A waveguide of width 2 with three bulges

x | 0 | 2 | 3 | 5 | 9 | 11 | 15 | 19 | 23 | 24 | 26 | 28
ceiling | 2 | 0 | 3 | 2 | −1 | 0 | −3 | 0 | −1 | −1 | −3 | −3
floor | 0 | −1 | 0 | −1 | −2 | −3 | −5 | −4 | −5 | −5 | −4 | −5

Two hard walls run straight between these heights, and level beyond them. Bound the eigenvalues λₙ of −∇² below the continuum.

Bounds are rounded outwards (lower ones down, upper ones up), and all levels with the potential V are rounded down. Gaps and percentages come from the printed numbers.

The continuum's edge is π²/4 = 2.467401. A cross-section of width w costs at least V = π²/w², so the lowest level of −f″ + Vf is a lower bound. Trial states f(x) times the local transverse ground state instead see W = V + (π²(a² + ab + b²)/3 + (a − b)²/4)/w², where a and b are the floor's and ceiling's slopes. So every level of −f″ + Wf is an upper bound (Born–Huang).

x | w | a, b | Ww²
0 to 2 | 2 to 1 | −1/2, −1 | 19π²/12 + 1/16 = 15.69
2 to 3 | 1 to 3 | 1, 3 | 16π²/3 + 1 = 53.64
3 to 5 | 3 | −1/2, −1/2 | 5π²/4 = 12.34
5 to 9 | 3 to 1 | −1/4, −3/4 | 61π²/48 + 1/16 = 12.61
9 to 11 | 1 to 3 | −1/2, 1/2 | 13π²/12 + 1/4 = 10.94
11 to 15 | 3 to 2 | −1/2, −3/4 | 67π²/48 + 1/64 = 13.79
15 to 19 | 2 to 4 | 1/4, 3/4 | 61π²/48 + 1/16 = 12.61
19 to 23 | 4 | −1/4, −1/4 | 17π²/16 = 10.49
23 to 24 | 4 | 0, 0 | π² = 9.870
24 to 26 | 4 to 1 | 1/2, −1 | 5π²/4 + 9/16 = 12.90
26 to 28 | 1 to 2 | −1/2, 0 | 13π²/12 + 1/16 = 10.75

At the energy edge − κ², the solution that decays on the left starts with f′/f = κ. By Sturm, a level lies lower exactly if f has a node or ends with f′/f < −κ. In unit steps, integrate with each step's least V at κ = 1.4, and with its largest W at κ = 1.2. The integration carries unrounded values.

to x | w there | least V | f′/f | largest W | f′/f
1 | 3/2 | 2.467 | 1.400 | 6.973 | 2.426
2 | 1 | 4.386 | 1.957 | 15.689 | 3.828
3 | 3 | 1.097 | 0.927 | 53.638 | 7.3
4 | 3 | 1.097 | 0.799 | 1.371 | 1.005
5 | 3 | 1.097 | 0.774 | 1.371 | 0.690
6 | 5/2 | 1.097 | 0.769 | 2.017 | 0.947
7 | 2 | 1.579 | 0.997 | 3.151 | 1.424
8 | 3/2 | 2.467 | 1.372 | 5.602 | 2.127
9 | 1 | 4.386 | 1.956 | 12.605 | 3.401
10 | 2 | 2.467 | 1.428 | 10.942 | 3.149
11 | 3 | 1.097 | 0.874 | 2.736 | 1.389
12 | 11/4 | 1.097 | 0.789 | 1.824 | 0.960
13 | 5/2 | 1.305 | 0.875 | 2.207 | 1.071
14 | 9/4 | 1.579 | 1.014 | 2.724 | 1.284
15 | 2 | 1.950 | 1.183 | 3.448 | 1.543
16 | 5/2 | 1.579 | 1.053 | 3.151 | 1.462
17 | 3 | 1.097 | 0.821 | 2.017 | 1.048
18 | 7/2 | 0.806 | 0.625 | 1.401 | 0.714
19 | 4 | 0.617 | 0.456 | 1.029 | 0.417
20 | 4 | 0.617 | 0.390 | 0.655 | −0.006
21 | 4 | 0.617 | 0.360 | 0.655 | −0.435
22 | 4 | 0.617 | 0.346 | 0.655 | −1.717
23 | 4 | 0.617 | 0.338 | 0.655 | node
24 | 4 | 0.617 | 0.335 | 0.617 | –
25 | 5/2 | 0.617 | 0.333 | 2.064 | –
26 | 1 | 1.579 | 0.909 | 12.900 | –
27 | 3/2 | 4.386 | 1.942 | 10.755 | –
28 | 2 | 2.467 | 1.428 | 4.780 | –

The first ends above −1.4 with no node, so no level is below 0.5074. The second has a node, so λ₁ ≤ 1.028. These and finer steps give these levels, where with V only the first is a bound:

step | levels with V | with W
1 | 0.7191, 1.009, 1.382, 1.421, 1.512, 1.900, 2.150, 2.263 | 0.8380, 1.341, 2.001, 2.222
1/4 | 0.7373, 1.073, 1.487, 1.540, 1.647, 2.074, 2.46627 | 0.8111, 1.243, 1.826, 2.012, 2.255, 2.46481
1/32 | 0.7432, 1.093, 1.523, 1.577, 1.693, 2.127 | 0.8048, 1.221, 1.783, 1.970, 2.179, 2.4036

Cutting off a lead 1.5 widths down with a Robin wall of coefficient κ leaves a tail that costs at least its threshold minus κ². So λₙ is at least the smaller of that and the cut region's n-th level, which finite elements bound by Lehmann–Goerisch. The same functions, with tails that decay at the rate κ, give upper bounds. Binding is the edge minus the upper bound.

n | κ | lower | upper | binding/edge | gap/binding
1 | 1.295 | 0.788555 | 0.788556 | 68.0% | 6.0×10⁻⁵%
2 | 1.135 | 1.17709 | 1.17710 | 52.3% | 0.00078%
3 | 0.8651 | 1.71876 | 1.71877 | 30.3% | 0.0013%
4 | 0.7667 | 1.87934 | 1.87936 | 23.8% | 0.0034%
5 | 0.6058 | 2.10026 | 2.10027 | 14.9% | 0.0027%
6 | 0.4732 | 2.24335 | 2.24336 | 9.08% | 0.0045%

Neumann cuts at x = 0 and 28 leave level 7 at or above 2.747, so exactly six levels lie below the edge. Of the binding energies of the first six, in steps of 1/32, V gives 103%, 107%, 126%, 151%, 211% and 152%, and W gives 99%, 97%, 91%, 85%, 79% and 28%.